Testing a 2-RDM bound against second-order perturbation theory: 6 electrons in 7 orbitals of the molecule [SH][GaH2]

The molecule GaH₃S (SMILES [SH][GaH2]). Bond lengths in Å: S–Ga 2.21; Ga–H4 1.57; Ga–H5 1.56. We keep 6 electrons in 7 localized RHF/def2-SVP orbitals, and freeze the other 44. Filled in the mean field: 1 = σ(S–Ga), 2 = σ(Ga–H5), 3 = σ(Ga–H4). Empty: 4 = p(Ga), 5 = σ*(S–Ga), 6 = σ*(Ga–H4), 7 = σ*(Ga–H5).

H = Σ h_pq E_pq + ½ Σ (pq|rs)(E_pq E_rs − δ_qr E_ps), where E_pq = a_p†a_q + b_p†b_q, and a and b annihilate up and down electrons. Our bounds are for this finite model, defined by these rounded integrals, with h_pq = h_qp, (pq|rs) = (qp|rs) = (rs|pq) and all others zero. Repulsion integrals under 12 were replaced by their mean field. All energies are in millihartree.
h11 = −2085, h22 = −1981, h33 = −1976, h44 = −1548, h55 = −1413, h66 = −1420, h77 = −1420, h12 = −54, h13 = −51, h15 = 90, h16 = −34, h17 = −35, h23 = −66, h25 = 22, h26 = −56, h27 = −29, h35 = 21, h36 = −30, h37 = −57, h56 = 47, h57 = 50, h67 = −85
(11|11) = 542, (11|22) = 227, (11|33) = 226, (11|44) = 274, (11|55) = 372, (11|66) = 254, (11|77) = 254, (22|22) = 542, (22|33) = 238, (22|44) = 280, (22|55) = 259, (22|66) = 253, (22|77) = 470, (33|33) = 541, (33|44) = 279, (33|55) = 258, (33|66) = 466, (33|77) = 254, (44|44) = 308, (44|55) = 271, (44|66) = 280, (44|77) = 281, (55|55) = 317, (55|66) = 267, (55|77) = 268, (66|66) = 438, (66|77) = 264, (77|77) = 444
(15|15) = 66, (16|16) = 12, (17|17) = 12, (24|24) = 22, (25|25) = 16, (26|26) = 13, (27|27) = 113, (34|34) = 21, (35|35) = 16, (36|36) = 112, (37|37) = 13, (45|45) = 18, (46|46) = 23, (47|47) = 23, (56|56) = 22, (57|57) = 22, (67|67) = 13
(11|15) = 54, (11|16) = −21, (11|17) = −21, (11|25) = −29, (11|27) = 33, (11|35) = −28, (11|36) = 34, (11|56) = −36, (11|57) = −38, (11|67) = −18, (22|15) = −36, (22|17) = 34, (22|26) = −13, (22|27) = −97, (22|35) = 18, (22|36) = 30, (22|37) = 35, (22|56) = 32, (22|67) = 21, (33|15) = −36, (33|16) = 34, (33|25) = 18, (33|26) = 35, (33|27) = 30, (33|36) = −97, (33|37) = −14, (33|57) = 33, (33|67) = 21, (44|15) = −27, (44|27) = 29, (44|36) = 29, (55|27) = 27, (55|36) = 27, (55|56) = −13, (55|57) = −14, (66|15) = −32, (66|16) = 27, (66|26) = 25, (66|27) = 28, (66|36) = −82, (66|57) = 19, (66|67) = 14, (77|15) = −33, (77|17) = 28, (77|27) = −84, (77|36) = 28, (77|37) = 26, (77|56) = 19, (77|67) = 14
(12|27) = 13, (13|36) = 13, (15|16) = −16, (15|17) = −17, (24|47) = 20, (25|57) = 15, (34|46) = 20, (35|56) = 15, (36|37) = 12

To see why a bound on the energy E of the lowest singlet is loose, we weaken the correlation. Let F = Σ ε_p n_p, where ε is the diagonal of the Fock matrix, and replace H by F + λ(H − F). Does the bound get the energy right to second order in λ, and which conditions make it do so? The variational 2-RDM (two-electron reduced density matrix) lower bound, or bootstrap, is a semidefinite program. Its unknowns are the one- and two-body moments (expectation values), and it minimizes ⟨H⟩ under conditions that the true state meets. The moments that it finds, the minimizer, need not be those of any state. They can be taken real, and averaged over spin rotations and the changes of orbitals' signs that leave H unchanged. We start with the sum rules ⟨N⟩ = 6, ⟨E_pq N⟩ = 6⟨E_pq⟩ and ⟨S²⟩ = 0, and with ⟨O†O⟩ ≥ 0 for every O that removes two electrons (the P condition), adds two (Q) or moves one (G). At each step we try further conditions, shortlist them by their results, and from that list keep the cheapest that gains at least half as much as the best, as λ → 0 when we aim at weak coupling and otherwise at λ = 1.

For orbital 1, say, α1 = a1†a1, β1 = b1†b1, α1′ = 1 − α1, n1 = E11, m1 = 2 − n1, S1 is its spin, and s1 and d1 project on single and double occupation. A configuration lists the number of electrons in each orbital. The upper bound comes from a trial state, here the lowest singlet eigenvector, at −7724.166. Its main configurations, with their weights rounded down, are 2220000 97.3%, 2200020 0.99%, 2020002 0.96%, 0220200 0.30%, 2200011 0.04%, 0220101 0.04%. Numbers are computed in floating point unless they are called proved. Proved bounds are rounded outwards. Unproved energies and gains can be off by 1 in their last digit, as we round them so that they add up. Working uses the printed numbers, an expectation value given without working uses the unrounded moments, and a 0 may be a small number rounded.

The ε_p = h_pp + Σ_i [2(pp|ii) − (pi|pi)], summed over filled i, are −637, −509, −507, 75, 267, 389 and 398. The mean-field determinant has ⟨H⟩ = −7695.
Second-order perturbation theory lowers the energy by λ² times the sum over excitations of a squared matrix element divided by the rise in F. That is 113²/1814 ≈ 7.04 for 22→77, 112²/1792 ≈ 7.00 for 33→66, 66²/1808 ≈ 2.41 for 11→55, 22²/1168 ≈ 0.41 for 22→44, 21²/1164 ≈ 0.38 for 33→44, 2·17²/1939 ≈ 0.30 for 11→57, 2·16²/1930 ≈ 0.27 for 11→56, 16²/1548 ≈ 0.17 for 33→55 and 0.66 for the rest, which add up to 18.64.

At λ = 1, ½ and ¼, the lowest singlet's energy less the determinant's, divided by λ², is −29.166, −22.580 and −20.392. The gaps that P, Q and G leave, divided by λ², are 2.449, 0.770 and 0.351. Their limit as λ → 0 comes from another semidefinite program, for the first- and second-order changes in the moments, and is 0.073. It isn't zero, so P, Q and G get even the second-order energy wrong.

Step 1. We aim at weak coupling, and look at λ = ¼, with the lowest eigenvector there as the trial state. We show a few of the moments, rounded, in units of 10⁻⁷. We mostly pick ones that differ a lot from the trial state's, or that a test below depends on.
moment | meaning | trial state | minimizer
d4 | p(Ga) doubly occupied | 450 | 576
d6 | σ*(Ga–H4) doubly occupied | 3021 | 3087
d7 | σ*(Ga–H5) doubly occupied | 2990 | 3047
m1m2 | holes in σ(S–Ga) times holes in σ(Ga–H5) | 2 | 3279
m2m3 | holes in σ(Ga–H5) times holes in σ(Ga–H4) | 7 | 3370
S4·S5 | spin correlation of p(Ga) and σ*(S–Ga) | 0 | −59
E72² | a pair from σ(Ga–H5) to σ*(Ga–H5) | −342518 | −345003
Against the trial state, the minimizer changes the terms of H that move no electrons by +0.034. Among the others, it saves most on moving a pair from σ(Ga–H5) to σ*(Ga–H5) (−0.007), then a pair from σ(Ga–H4) to σ*(Ga–H4) (−0.007), then a pair from σ(S–Ga) to σ*(S–Ga) (−0.007).
With K = n4 + n5 + n6 + n7 electrons excited, ⟨K(K − 1)⟩/⟨K⟩ would be 1 for double excitations alone. It is 1.00 in the trial state and 2.20 in the minimizer, whose excitations come in larger bunches.

To leading order, a double excitation's probability is the square of its amplitude, the moment that moves two electrons from given filled to given empty spin orbitals. So the sum of those squares, divided by half the number of excited electrons, should be at most 1 to that order. It is 0.999 in the trial state and 1.001 in the minimizer.

To find the numbered tests, we scan thousands of simple inequalities at the minimizer, and pick a few that it breaks, favouring short ones with a large estimated gain.

(1) The spin of σ*(S–Ga) can couple to p(Ga) only while that holds one electron, and S4·S5 is −¾ in a singlet and ¼ in a triplet. So S4·S5 ≥ −¾ s4.
⟨¾ s4 + S4·S5⟩ = ¾(35) + (−59) ≈ −33, which is impossible. The trial state gives 0.

(2) An odd number of electrons in σ*(S–Ga) leaves a net spin. With Y = n5 − 1 and T = S5 + 2 S6 + 2 S7, Y + 2Tz is odd, so its square is at least 1, and averaging over rotations gives 3Y² + 4T² ≥ 3.
⟨Y²⟩ = ⟨1 − n5 + 2 d5⟩ = 10000000 − 2721 + 2(1238) = 9999755
⟨T²⟩ = ⟨¾ s5 + 3 s6 + 3 s7 + 4 S5·S6 + 4 S5·S7 + 8 S6·S7⟩ = ¾(245) + 3(103) + 3(102) + 4(−36) + 4(−58) + 8(−45) ≈ 63
⟨3Y² + 4T² − 3⟩ = 3(9999755) + 4(63) − 30000000 = −483, which is impossible. The trial state gives 79.

Erdahl's T1 condition is ⟨O†O + OO†⟩ ≥ 0 for any sum O of products of three annihilators. The three-body terms cancel. T2 is like T1, but for products of a creator followed by two annihilators. T2′ extends T2 by letting each of its two squares add its own single annihilators, on any of the same orbitals, to O. Braces limit O to some orbitals. Three sets in braces give the orbitals for each of O's three factors. Doublet or quartet limits O to that spin.
A condition's cost is its number of Lagrange multipliers: one for an equation or inequality, and r(r + 1)/2 for each spin block with r rows, which makes 3724 for P, Q and G.
Several candidates are chosen in advance, with each factor on all the filled or all the empty orbitals. They include two blocks of T2′ that we already expect, together, to get the second order right. To search for good orbitals for another condition, we estimate the gains of many choices at the λ that we look at, solve with up to three of the most promising, and list the best at that λ. Other candidates may just take the orbitals of a numbered test. In all we solve with 21 conditions, and list 13.
condition | cost | gap/λ² at 1 | at ½ | at ¼ | as λ → 0
(1) alone | 1 | 2.449 | 0.770 | 0.348 | 0.066
(2) alone | 1 | 2.449 | 0.767 | 0.346 | 0.070
quartet T1 | 630 | 1.819 | 0.537 | 0.248 | 0.073
T1 on {1,2,3}{1,2,3}{4,5,6,7} | 744 | 2.363 | 0.741 | 0.336 | 0.073
T1 on {1,3,5,6,7} | 875 | 1.969 | 0.596 | 0.279 | 0.073
T2 on {1,2,3}†{4,5,6,7}{4,5,6,7} | 1347 | 2.449 | 0.770 | 0.351 | 0.073
T2′ on {4,5,6,7}†{1,2,3}{1,2,3} | 1353 | 2.383 | 0.709 | 0.288 | 0.000
T2′ on {2,5,6,7}†{3,7}{3,5,6} | 1695 | 1.939 | 0.539 | 0.238 | 0.058
T2′ on {2,5,6,7}†{3,5}{3,6,7} | 1695 | 1.923 | 0.543 | 0.239 | 0.046
doublet T1 on {3,6,7}{2,5,6,7}{1,2,3,5,7} | 1711 | 1.567 | 0.505 | 0.244 | 0.073
T2′ on {1,2,3}†{4,5,6,7}{4,5,6,7} | 2124 | 2.368 | 0.763 | 0.349 | 0.073
T2′ on {1,2,3}†{4,5,6,7}{4,5,6,7} plus T2′ on {4,5,6,7}†{1,2,3}{1,2,3} | 3477 | 2.289 | 0.699 | 0.287 | 0.000
T2 on {4,5,6,7}†{1,2,3}{4,5,6,7} | 5832 | 2.076 | 0.621 | 0.276 | 0.053
The cheapest that gets the second order right, to these digits, is T2′ on {4,5,6,7}†{1,2,3}{1,2,3}. We keep T2′ on {4,5,6,7}†{1,2,3}{1,2,3}.

Step 2. We aim at full strength, and look at λ = 1. The unit is now 10⁻⁴.
moment | meaning | trial state | minimizer
m1m2 | holes in σ(S–Ga) times holes in σ(Ga–H5) | 3 | 123
m2n5 | holes in σ(Ga–H5) times electrons in σ*(S–Ga) | 8 | 132
m3n5 | holes in σ(Ga–H4) times electrons in σ*(S–Ga) | 8 | 130
m3n6 | holes in σ(Ga–H4) times electrons in σ*(Ga–H4) | 416 | 462
E51² | a pair from σ(S–Ga) to σ*(S–Ga) | −1106 | −1274
Against the trial state, the minimizer changes the terms of H that move no electrons by +4.65. Among the others, it saves most on moving a pair from σ(S–Ga) to σ*(S–Ga) (−1.11), then a pair from σ(Ga–H5) to σ*(Ga–H5) (−0.84), then a pair from σ(Ga–H4) to σ*(Ga–H4) (−0.82).
⟨K(K − 1)⟩/⟨K⟩ is 2.10, against 1.03 in the trial state.

(3) This tests the amplitude for moving an electron from σ*(Ga–H4) to σ*(Ga–H5) with the T1 operators u = b3a5a6, v = b3a6a7 and w = b3a5a7, writing (u,v) for ⟨u†v + vu†⟩.
(u,u) = ⟨β3α5α6 + β3′α5′α6′⟩ = ⟨½ m3 − ¼ m3n5 − ¼ m3n6 + ¼ n5n6 − ⅓ S3·S5 − ⅓ S3·S6 + ⅓ S5·S6⟩ = ½(262) − ¼(130) − ¼(462) + ¼(94) − ⅓(−1) − ⅓(1) + ⅓(−4) ≈ 5.2
(v,v) = ⟨β3α6α7 + β3′α6′α7′⟩ = ⟨½ m3 − ¼ m3n6 − ¼ m3n7 + ¼ n6n7 − ⅓ S3·S6 − ⅓ S3·S7 + ⅓ S6·S7⟩ = ½(262) − ¼(462) − ¼(83) + ¼(49) − ⅓(1) − ⅓(−1) + ⅓(−5) ≈ 5.3
(w,w) = ⟨β3α5α7 + β3′α5′α7′⟩ = ⟨½ m3 − ¼ m3n5 − ¼ m3n7 + ¼ n5n7 − ⅓ S3·S5 − ⅓ S3·S7 + ⅓ S5·S7⟩ = ½(262) − ¼(130) − ¼(83) + ¼(90) − ⅓(−1) − ⅓(−1) + ⅓(−5) ≈ 99
(u,v) = ⟨a7†a5β3′ − a7†a5α6⟩ = ⟨⅓ E75m3 − ⅙ E75n6 − ⅙ E73E35 + ⅙ E65E76⟩ = ⅓(20) − ⅙(4) − ⅙(8) + ⅙(−1) = 4.5
(u,w) = ⟨−a7†a6β3′ + a7†a6α5⟩ = ⟨−⅓ E76m3 + ⅙ E76n5 + ⅙ E73E36 − ⅙ E56E75⟩ = −⅓(73) + ⅙(−34) + ⅙(34) − ⅙(33) ≈ −29.8
(v,w) = ⟨−a6†a5β3′ + a6†a5α7⟩ = ⟨−⅓ E65m3 + ⅙ E65n7 + ⅙ E63E35 − ⅙ E75E67⟩ = −⅓(−41) + ⅙(2) + ⅙(−18) − ⅙(1) ≈ 10.8
For O = 3u − 2v + w, (O,O) = 9(5.2) + 4(5.3) + 99 − 12(4.5) + 6(−29.8) − 4(10.8) = −109, which is impossible. The trial state gives 93.

We can ask that a few orbitals have a positive reduced density matrix, with only the electron numbers and spins that the other orbitals can complete. Its higher moments are new unknowns, shared with any other condition on those orbitals.
We solve with 8 conditions, and list 7.
condition | cost | gap/λ² at 1 | at ½ | at ¼ | as λ → 0
quartet T1 | 630 | 1.785 | 0.495 | 0.198 | 0.000
T1 on {1,2,3}{1,2,3}{4,5,6,7} | 744 | 2.288 | 0.664 | 0.267 | 0.000
density matrix of {3,5,6,7} | 902 | 1.613 | 0.375 | 0.132 | 0.000
density matrix of {2,3,5,7} | 902 | 1.606 | 0.441 | 0.177 | 0.000
T2′ on {1,2,3}†{4,5,6,7}{4,5,6,7} | 2124 | 2.289 | 0.699 | 0.287 | 0.000
T2 on {1,2,3,5,6,7}†{2,3}{3,6,7} | 2676 | 1.634 | 0.433 | 0.171 | 0.000
T2 on {1,2,3}†{1,2,3}{4,5,6,7} | 3294 | 2.129 | 0.631 | 0.255 | 0.000
We keep quartet T1.

Step 3. We aim at full strength, and look at λ = 1.
moment | meaning | trial state | minimizer
m1m2 | holes in σ(S–Ga) times holes in σ(Ga–H5) | 3 | 109
m2m3 | holes in σ(Ga–H5) times holes in σ(Ga–H4) | 7 | 121
n5n6 | electrons in σ*(S–Ga) times electrons in σ*(Ga–H4) | 7 | 77
E72² | a pair from σ(Ga–H5) to σ*(Ga–H5) | −1966 | −2015
E76m1 | an electron from σ*(Ga–H4) to σ*(Ga–H5), times holes in σ(S–Ga) | 11 | −26
Against the trial state, the minimizer changes the terms of H that move no electrons by +3.60. Among the others, it saves most on moving a pair from σ(Ga–H5) to σ*(Ga–H5) (−0.55), then a pair from σ(Ga–H4) to σ*(Ga–H4) (−0.51), then a pair from σ(Ga–H5) to p(Ga) (−0.50).
⟨K(K − 1)⟩/⟨K⟩ is 2.05, against 1.03 in the trial state.

(4) This tests the amplitude for moving an electron from σ*(Ga–H4) to σ*(Ga–H5) with the T2 operators u = b6†a1a5, v = b7†a1a5 and w = b5†a1a6.
(u,u) = ⟨α1α5β6′ + α1′α5′β6⟩ = ⟨½ n5 − ¼ m1n5 + ¼ m1n6 − ¼ n5n6 + ⅓ S1·S5 + ⅓ S1·S6 + ⅓ S5·S6⟩ = ½(94) − ¼(168) + ¼(83) − ¼(77) + ⅓(−1) + ⅓(0) + ⅓(−3) ≈ 5.2
(v,v) = ⟨α1α5β7′ + α1′α5′β7⟩ = ⟨½ n5 − ¼ m1n5 + ¼ m1n7 − ¼ n5n7 + ⅓ S1·S5 + ⅓ S1·S7 + ⅓ S5·S7⟩ = ½(94) − ¼(168) + ¼(90) − ¼(86) + ⅓(−1) + ⅓(−1) + ⅓(−3) ≈ 4.3
(w,w) = ⟨α1β5′α6 + α1′β5α6′⟩ = ⟨½ n6 + ¼ m1n5 − ¼ m1n6 − ¼ n5n6 + ⅓ S1·S5 + ⅓ S1·S6 + ⅓ S5·S6⟩ = ½(233) + ¼(168) − ¼(83) − ¼(77) + ⅓(−1) + ⅓(0) + ⅓(−3) ≈ 117
(u,v) = ⟨b7†b6α1′ − b7†b6α5⟩ = ⟨⅓ E76m1 − ⅓ E76n5 − ⅙ E71E16 − ⅙ E56E75⟩ = ⅓(−26) − ⅓(−5) − ⅙(−3) − ⅙(17) ≈ −9.3
(u,w) = ⟨−a6†b6†b5a5⟩ = ⟨−½ E65²⟩ = −½(52) = −26
(v,w) = ⟨−a6†b7†b5a5⟩ = ⟨−½ E65E75⟩ = −½(−2) = 1
For O = 4u + 3v + w, (O,O) = 16(5.2) + 9(4.3) + 117 + 24(−9.3) + 8(−26) + 6(1) ≈ −186, which is impossible. The trial state gives 91.

We solve with 9 conditions, and list 7.
condition | cost | gap/λ² at 1 | at ½ | at ¼ | as λ → 0
T1 on {1,2,3}{1,2,3}{4,5,6,7} | 744 | 1.748 | 0.487 | 0.196 | 0.000
density matrix of {2,3,6,7} | 902 | 1.110 | 0.257 | 0.087 | 0.000
T2′ on {1,2,3}†{4,5,6,7}{4,5,6,7} | 2124 | 1.734 | 0.490 | 0.197 | 0.000
T2 on {1,5,6,7} | 2380 | 1.497 | 0.403 | 0.164 | 0.000
quartet T2 on {1,2,3,6,7}†{1,3,5,6,7}{2,3,5,6,7} | 2850 | 0.872 | 0.226 | 0.088 | 0.000
doublet T2 on {1,2,3,5,6,7}†{1,2,5,7}{1,2,5,7} | 4656 | 1.281 | 0.347 | 0.141 | 0.000
T2 on {4,5,6,7}†{1,2,3}{4,5,6,7} | 5832 | 1.559 | 0.418 | 0.166 | 0.000
We keep the density matrix of {2,3,6,7}.

Step 4. We aim at full strength, and look at λ = 1.
moment | meaning | trial state | minimizer
d6 | σ*(Ga–H4) doubly occupied | 103 | 108
m1m2 | holes in σ(S–Ga) times holes in σ(Ga–H5) | 3 | 100
m2n5 | holes in σ(Ga–H5) times electrons in σ*(S–Ga) | 8 | 99
E63² | a pair from σ(Ga–H4) to σ*(Ga–H4) | −1992 | −2029
E76n5 | an electron from σ*(Ga–H4) to σ*(Ga–H5), times electrons in σ*(S–Ga) | 5 | −20
Against the trial state, the minimizer changes the terms of H that move no electrons by +2.40. Among the others, it saves most on moving a pair from σ(Ga–H4) to σ*(Ga–H4) (−0.42), then a pair from σ(Ga–H5) to σ*(Ga–H5) (−0.42), then a pair from σ(S–Ga) to σ*(S–Ga) (−0.37).
⟨K(K − 1)⟩/⟨K⟩ is 1.70, against 1.03 in the trial state.

(5) This tests the amplitude for moving an electron from σ*(Ga–H4) to σ*(Ga–H5) with the T2 operators u = b6†a5a6, v = b5†a6a7 and w = b6†a5a7.
(u,u) = ⟨α5α6β6′ + α5′α6′β6⟩ = ⟨½ n6 − d6 + ⅔ S5·S6⟩ = 4
(v,v) = ⟨β5′α6α7 + β5α6′α7′⟩ = ⟨½ n5 − ¼ n5n6 − ¼ n5n7 + ¼ n6n7 + ⅓ S5·S6 + ⅓ S5·S7 + ⅓ S6·S7⟩ = 12
(w,w) = ⟨α5β6′α7 + α5′β6α7′⟩ = ⟨½ n6 − ¼ n5n6 + ¼ n5n7 − ¼ n6n7 + ⅓ S5·S6 + ⅓ S5·S7 + ⅓ S6·S7⟩ = 106
(u,v) = ⟨a7†b6†b5a5⟩ = ⟨½ E65E75⟩ = 1
(u,w) = ⟨a7†a6α5 − a7†a6β6⟩ = ⟨−½ n6E76 + ⅙ E76n5 − ⅙ E56E75⟩ = −23
(v,w) = ⟨−a6†b6†b5a5⟩ = ⟨−½ E65²⟩ = −22
For O = 4u + v + w, (O,O) = 16(4) + 12 + 106 + 8(1) + 8(−23) + 2(−22) = −38, which is impossible. The trial state gives 54.

We solve with 9 conditions, and list 7.
condition | cost | gap/λ² at 1 | at ½ | at ¼ | as λ → 0
(5) for every choice of orbitals | 210 | 1.094 | 0.239 | 0.084 | 0.000
density matrix of {1,5,6,7} | 902 | 0.766 | 0.135 | 0.041 | 0.000
T2′ on {1,2,3}†{4,5,6,7}{4,5,6,7} | 2124 | 1.082 | 0.252 | 0.086 | 0.000
T2 on {1,2,3}†{1,2,3}{4,5,6,7} | 3294 | 1.081 | 0.244 | 0.085 | 0.000
T2 on {4,5,6,7}†{1,2,3}{4,5,6,7} | 5832 | 1.024 | 0.230 | 0.081 | 0.000
T2 on {1,2,3,5,7}†{1,2,5}{1,2,3,5,7} | 6600 | 0.773 | 0.168 | 0.057 | 0.000
all of T1 | 6958 | 0.436 | 0.078 | 0.020 | 0.000
We keep the density matrix of {1,5,6,7}.

At λ = 1 the gap is now 0.766, and the error in the second-order energy has gone from 0.073 to 0.000. Leaving out each addition in turn would lose 0.017, 0.326, 0.556 and 0.344 at λ = 1. For comparison, P, Q and G would leave 0.570 with all of T1 at a cost of 6958, or 0.017 with all of T2′ at a cost of 74781.

For the conditions that we kept, the Lagrange multipliers write H as a constant plus terms with nonnegative expectation values (a sum-of-squares certificate, too long to print). Rounding them and the trial state, checking in exact arithmetic and rounding the result outwards proves −7724.933 ≤ E ≤ −7724.166.
Evaluating the certificate in the trial state shows where the remaining gap is, rounded so as to add up: 0.112 in P, 0.111 in Q, 0.194 in G, 0.015 in T2′ on {4,5,6,7}†{1,2,3}{1,2,3}, 0.210 in quartet T1, 0.072 in the density matrix of {2,3,6,7} and 0.052 in the density matrix of {1,5,6,7}.